The best order of 4 unequal parallel dipoles in a linear harmonic trap

4 classical particles move on the x axis: 1 of kind A (moment q = 2, trap energy x²), 1 of kind B (moment q = 6, trap energy 3x²) and 2 of kind C (moment q = 9, trap energy 4.5x²). A pair at distance r adds qq′/r³. Find the order in the ground state, and enclose its energy E₀.

Bounds, including the cost of other orders, are rounded outwards (lower ones down, upper ones up), and the closest rival's energy down and its slack up. Percentages come from the printed bounds.

Clusters first. Write each trap energy as kx²/2. The k total 26, so Lagrange's identity bounds the trap energy below by Σ_pairs kk′r²/52, and each pair can be minimized alone.
pair | number | energy | best r | minimum
AB | 1 | (3/13)r² + 12/r³ | 2.39 | 2.1972
AC | 2 | (9/26)r² + 18/r³ | 2.39 | 3.2958
BC | 2 | (27/26)r² + 54/r³ | 2.39 | 9.8873
CC | 1 | (81/52)r² + 81/r³ | 2.39 | 14.8309
So E₀ ≥ 43.39. The sum of a triple's three such pair energies has the minimum (certified as below) ACB 17.954 (×2), ACC 25.082 (×1), BCC 44.633 (×1). Each pair lies in 2 triples, and dividing the total by 2 gives E₀ ≥ 52.81.

In a fixed order each pair energy is convex in x′ − x, so it lies above its tangent at trial positions, a constant force 3qq′/r⁴. The particles then decouple. With G the net force on one from the others, minimizing kx²/2 − Gx gives E ≥ E_trial − Σ (kx − G)²/(2k) for that whole order. Take ACCB at −3.1, −1.4, 0.5, 2.4. For each later particle, a row gives the distance, the pair energy and the force on that particle.
A₁ | 1.7, 3.664, 6.465 | 3.6, 0.386, 0.322 | 5.5, 0.072, 0.039
C₂ | 1.9, 11.809, 18.646 | 3.8, 0.984, 0.777
C₃ | 1.9, 7.873, 12.431
particle | G | kx | slack
A₁ | −6.826 | −6.2 | 0.098
C₂ | −12.958 | −12.6 | 0.0071
C₃ | 6.537 | 4.5 | 0.23
B₄ | 13.247 | 14.4 | 0.11
The rows' pair energies sum to 4.122 + 12.793 + 7.873, and the trap adds 36.835. The minimum for ACCB is therefore in [61.17, 61.63].

trial for ACCB | lower | upper | gap/E₀
equal spacing 1.8 from −3.1, matched to the equilibrium | 57.7 | 62.1 | 7.1%
equilibrium rounded to 0.1 | 61.17 | 61.63 | 0.75%
equilibrium rounded to 0.01 | 61.560 | 61.582 | 0.036%
equilibrium rounded to 0.001 | 61.580124 | 61.580135 | 1.8×10⁻⁵%
Measured from the final upper bound, the cluster bounds leave 30% and 14%.

The closest rival, ABCC, taken at −3.34, −1.79, −0.01, 1.95, has the unbalanced forces −0.065, 0.012, 0.201, −0.187, so it can't go below its energy less its slack, 63.075 − 0.006 = 63.069. Certifying all 6 orders (up to reflection) at their equilibria, in interval arithmetic, took under 0.01 s.
rank | order | spacings | E, at least
1 | ACCB | 1.74, 1.92, 1.86 | 61.580132
2 | ABCC | 1.55, 1.78, 1.96 | 63.07
3 | ACBC | 1.73, 1.74, 1.77 | 64.65
4 | BACC | 1.31, 1.39, 1.94 | 67.59
5 | BCAC | 1.84, 1.36, 1.39 | 68.19
6 | CABC | 1.37, 1.22, 1.74 | 71.99
The first equilibrium's energy is at most 61.580133. So 61.580132 ≤ E₀ ≤ 61.580133, and the ground state is ACCB. Any inequivalent order costs at least 1.4 more, about 2.3% of E₀.